Casimir bounds for spins 5/2 on a triangulated polyhedron with 10 vertices

All 10 sites have spin s = 5/2. H = Σ J Sᵢ·Sⱼ over 24 bonds:
J = 2 on 1–2, 1–3, 1–5, 2–3, 2–5, 5–9, 7–8, 7–10, 8–9, 8–10, 9–10
J = −1 on 1–6, 2–4, 3–4, 3–6, 4–5, 4–6, 4–7, 4–8, 4–9, 5–6, 6–7, 6–9, 6–10
Bound E₀, the lowest of its 6.0×10⁷ energies, by splitting H into solvable pieces.

Bounds are rounded outwards (lower ones down, upper ones up). Gaps, the slack and its shares come from the printed numbers.

If H is a sum of pieces, E₀ is at least the sum of their lowest eigenvalues. S(A) sums the spins on the sites A, so S(A)² = Σ s(s+1) + 2Σ Sᵢ·Sⱼ. Two such spins of sizes a and b, coupled to c (written a ⊗ b → c), have S(A)·S(B) = [c(c+1) − a(a+1) − b(b+1)]/2. Images are under the 4 symmetries generated by (1 2)(4 6)(8 10) and (1 8)(2 10)(3 7)(4 6)(5 9).

Minimizing each bond, E₀ ≥ −11×2×(5/2)×(5/2 + 1) − 13×(5/2)×(5/2) = −273.75. That would need S₁·S(2,3,5) = −3×8.75 = −26.25, below its minimum −21.25.

A star is a site with some of its neighbours. A linear program shares the couplings among stars:
  S₁·S(2,3,5) ≥ −(5/2)×(15/2 + 1) = −21.25; likewise S₂·S(1,3,5), S₈·S(7,9,10) and S₁₀·S(7,8,9)
  S₅·S(1,2,9) ≥ −(5/2)×(15/2 + 1) = −21.25; likewise S₉·S(5,8,10)
  S₃·S(1,2) ≥ −(5/2)×(5 + 1) = −15; likewise S₇·S(8,10)
  −S₁·S₆ ≥ −(5/2)×(5/2) = −6.25; likewise S₂·S₄, S₄·S₈ and S₆·S₁₀
  −S₃·S₄ ≥ −(5/2)×(5/2) = −6.25; likewise S₃·S₆, S₄·S₇ and S₆·S₇
  −S₄·S₅ ≥ −(5/2)×(5/2) = −6.25; likewise S₄·S₉, S₅·S₆ and S₆·S₉
  −S₄·S₆ ≥ −(5/2)×(5/2) = −6.25
Pairs in several pieces get their full J: 2×1 = 2 on 1–2, 1–3, 1–5, 5–9 (and pairs equivalent by symmetry). So E₀ ≥ −4×21.25 − 2×21.25 − 2×15 − 4×6.25 − 4×6.25 − 4×6.25 − 6.25 = −238.75. No weights do better: ⟨Sᵢ·Sⱼ⟩ = −7.5 on 1–2, 1–3, 2–3, 7–8, 7–10, 8–10; −6.25 on 1–5, 2–5, 8–9, 9–10; 6.25 on 1–6, 2–4, 3–4, 3–6, 4–5, 4–6, 4–7, 4–8, 4–9, 5–6, 6–7, 6–9, 6–10; −8.75 on 5–9 obeys all such inequalities at this energy. But it makes S(1,2,3)² = 26.25 + 2×(−3×7.5) = −18.75, below its minimum 0.75.

Adding triangles and tetrahedra:
  S₅·S(1,2,9) ≥ −(5/2)×(15/2 + 1) = −21.25; likewise S₉·S(5,8,10)
  S(1,2,3)² ≥ (1/2)×(3/2) = 0.75; likewise S(7,8,10)²
  S₅·S(1,2) ≥ −(5/2)×(5 + 1) = −15; likewise S₉·S(8,10)
  −S₁·S₆ ≥ −(5/2)×(5/2) = −6.25; likewise S₂·S₄, S₄·S₈ and S₆·S₁₀
  −S₃·S₄ ≥ −(5/2)×(5/2) = −6.25; likewise S₃·S₆, S₄·S₇ and S₆·S₇
  −S₄·S₅ ≥ −(5/2)×(5/2) = −6.25; likewise S₄·S₉, S₅·S₆ and S₆·S₉
  −S₄·S₆ ≥ −(5/2)×(5/2) = −6.25
Pairs in several pieces get their full J: 2×1 = 2 on 1–5, 5–9 (and pairs equivalent by symmetry). Subtract the squares' s(s+1) terms, 6×8.75 = 52.5. So E₀ ≥ −2×21.25 + 2×0.75 − 2×15 − 4×6.25 − 4×6.25 − 4×6.25 − 6.25 − 52.5 = −204.75. Bicliques such as S(1,4)·S(2,3,5,6) gain nothing.

S(A)², S(B)² and S(A)·S(B) commute, so mixed pieces are solvable too, bonded or not:
  −(23/100) S(4,6)·S(1,2,3,5) + (1/50) S(4,6)² + (57/200) S(1,2,3,5)² is least at 0 ⊗ 0 → 0: −(23/100)×0 + (1/50)×0 + (57/200)×0 = 0 [2 images]
  (41/50) S(1,2)·S(3,5) + (21/40) S(1,2)² − (11/200) S(3,5)² is least at 4 ⊗ 5 → 1: (41/50)×(−24) + (21/40)×20 − (11/200)×30 = −1083/100 [2 images]
  −(8/25) S₄·S(2,3,6) + (23/200) S(2,3,6)² is least at 5/2 ⊗ 5/2 → 5: −(8/25)×(25/4) + (23/200)×(35/4) = −159/160 [4 images]
  −(9/10) S(4,6)·S(5,9) + (1/10) S(4,6)² + S(5,9)² is least at 5 ⊗ 2 → 7: −(9/10)×10 + (1/10)×30 + 6 = 0
  −(23/100) S₃·S(4,5) + (13/200) S(4,5)² is least at 5/2 ⊗ 4 → 13/2: −(23/100)×10 + (13/200)×20 = −1 [4 images]
  −(9/20) S₄·S(2,3) + (19/100) S(2,3)² is least at 5/2 ⊗ 2 → 9/2: −(9/20)×5 + (19/100)×6 = −111/100 [4 images]
  (61/100) S₅·S(1,2) + (19/100) S(1,2)² is least at 5/2 ⊗ 4 → 3/2: (61/100)×(−25/2) + (19/100)×20 = −153/40 [2 images]
Pairs in several pieces get their full J: 21/20 + 57/100 + 19/50 = 2 on 1–2; 41/50 + 57/100 + 19/50 + 23/100 = 2 on 1–3; 23/100 − 23/100 = 0 on 1–4; 41/50 + 61/100 + 57/100 = 2 on 1–5; −23/100 − 8/25 − 9/20 = −1 on 1–6; 23/100 − 2×23/100 − 8/25 − 9/20 = −1 on 3–4; 57/100 − 11/100 − 2×23/100 = 0 on 3–5; 13/100 − 23/100 − 9/10 = −1 on 4–5; 1/5 + 2×1/25 − 4×8/25 = −1 on 4–6 (and pairs equivalent by symmetry). Subtract the squares' s(s+1) terms, (531/50)×(35/4) = 3717/40. So E₀ ≥ −2×1083/100 − 4×159/160 − 4×1 − 4×111/100 − 2×153/40 − 3717/40 = −2693/20.

Any state's mean energy bounds E₀ from above. A collinear state with 3…7, 9 down frustrates 1–2, 1–6, 2–4, 4–8, 5–9, 6–10, 8–10 and gives −8×12.5 − 9×6.25 + 4×6.25 + 3×12.5 = −93.75. In a coupled state Sᵢ acts as gᵢS(A) (projection theorem), with g = 1 at first. Joining A to B adds the energy K times the product S(A)·S(B), where K = Σ J gᵢgⱼ over the bonds between them:
  Align S(3,5) to 5: g = 1/2.
  Align S(4,6) to 5: g = 1/2, inner bonds −1×6.25 = −6.25.
  Align S(7,9) to 5: g = 1/2.
  S(7,9) with S₈, 5 ⊗ 5/2 → 5/2: product (8.75 − 30 − 8.75)/2 = −15, K = 2×2×(1/2) = 2, energy −30; g scales by (30 − 15)/8.75 = 12/7 and −5/7.
  S₂ with S(3,5), 5/2 ⊗ 5 → 5/2: product (8.75 − 8.75 − 30)/2 = −15, K = 2×2×(1/2) = 2, energy −30; g scales by (8.75 − 15)/8.75 = −5/7 and 12/7.
  S₁ with S(7,8,9), 5/2 ⊗ 5/2 → 5: product (30 − 8.75 − 8.75)/2 = 6.25, K = 0, energy 0; g scales by 1/2 and 1/2.
  S(2,3,5) with S₁₀, 5/2 ⊗ 5/2 → 5: product (30 − 8.75 − 8.75)/2 = 6.25, K = 0, energy 0; g scales by 1/2 and 1/2.
  S(1,7,8,9) with S(2,3,5,10), 5 ⊗ 5 → 3: product (12 − 30 − 30)/2 = −24, K = 2×2×(−5/14)×(1/2) + 4×2×(3/7)×(1/2) + 2×(3/7)×(3/7) = 67/49, energy −1608/49; g scales by 1/2 and 1/2.
  S(1,2,3,5,7,8,9,10) with S(4,6), 3 ⊗ 5 → 8: product (72 − 12 − 30)/2 = 15, K = −2×1×(1/4)×(1/2) − 2×1×(−5/28)×(1/2) − 8×1×(3/14)×(1/2) = −13/14, energy −195/14.
So E₀ ≤ −6.25 − 2×30 − 1608/49 − 195/14 < −112.99, with S = 8.

method | certified E₀ | relative gap to −121.50
24 bonds | ≥ −273.75 | 125%
+ 358 stars | ≥ −238.75 | 96.5%
+ 19 triangles and tetrahedra | ≥ −204.75 | 69%
+ 79 bicliques | ≥ −204.75 | 69%
19 pieces as above | ≥ −134.65 | 11%
best mixed pieces found (0.4 s) | ≥ −128.96 | 6.1%
SDP, ⟨O†O⟩ ≥ 0 for O linear in the spins (16 moments, <0.1 s) | ≥ −150.31 | 24%
SDP, O quadratic (308 moments, 0.2 s) | ≥ −124.10 | 2.1%
collinear | ≤ −93.75 | 23%
coupled | ≤ −112.99 | 7.0%
matrix-product state (80 multiplets kept, S = 7, 3 s) | ≤ −121.50 | 0

Uncertified ⟨Sᵢ·Sⱼ⟩, averaged over images, in the matrix-product state (coupled state in brackets): 1.03 (4.29) on 1–2, −5.51 (−6.32) on 1–3, −5.75 (−6.32) on 1–5, −1.14 (0.27) on 1–6, 4.24 (1.61) on 3–4, 2.68 (1.61) on 4–5, 5.24 (6.25) on 4–6, −3.63 (−4.41) on 5–9. The last split's slack, −121.5 + 134.65 = 13.15, divides among its pieces by how far their means in that state (from unrounded correlations) exceed their minima:
piece | mean | minimum | share with images
−0.45 S₄·S(2,3) + 0.19 S(2,3)² | −0.16 | −1.11 | 29%
−0.9 S(4,6)·S(5,9) + 0.1 S(4,6)² + S(5,9)² | 3.4 | 0 | 26%
0.82 S(1,2)·S(3,5) + 0.525 S(1,2)² − 0.055 S(3,5)² | −9.8 | −10.83 | 16%
−0.32 S₄·S(2,3,6) + 0.115 S(2,3,6)² | −0.70 | −159/160 | 9%
0.61 S₅·S(1,2) + 0.19 S(1,2)² | −3.29 | −3.825 | 8%
−0.23 S(4,6)·S(1,2,3,5) + 0.02 S(4,6)² + 0.285 S(1,2,3,5)² | 0.46 | 0 | 7%
−0.23 S₃·S(4,5) + 0.065 S(4,5)² | −0.82 | −1 | 5%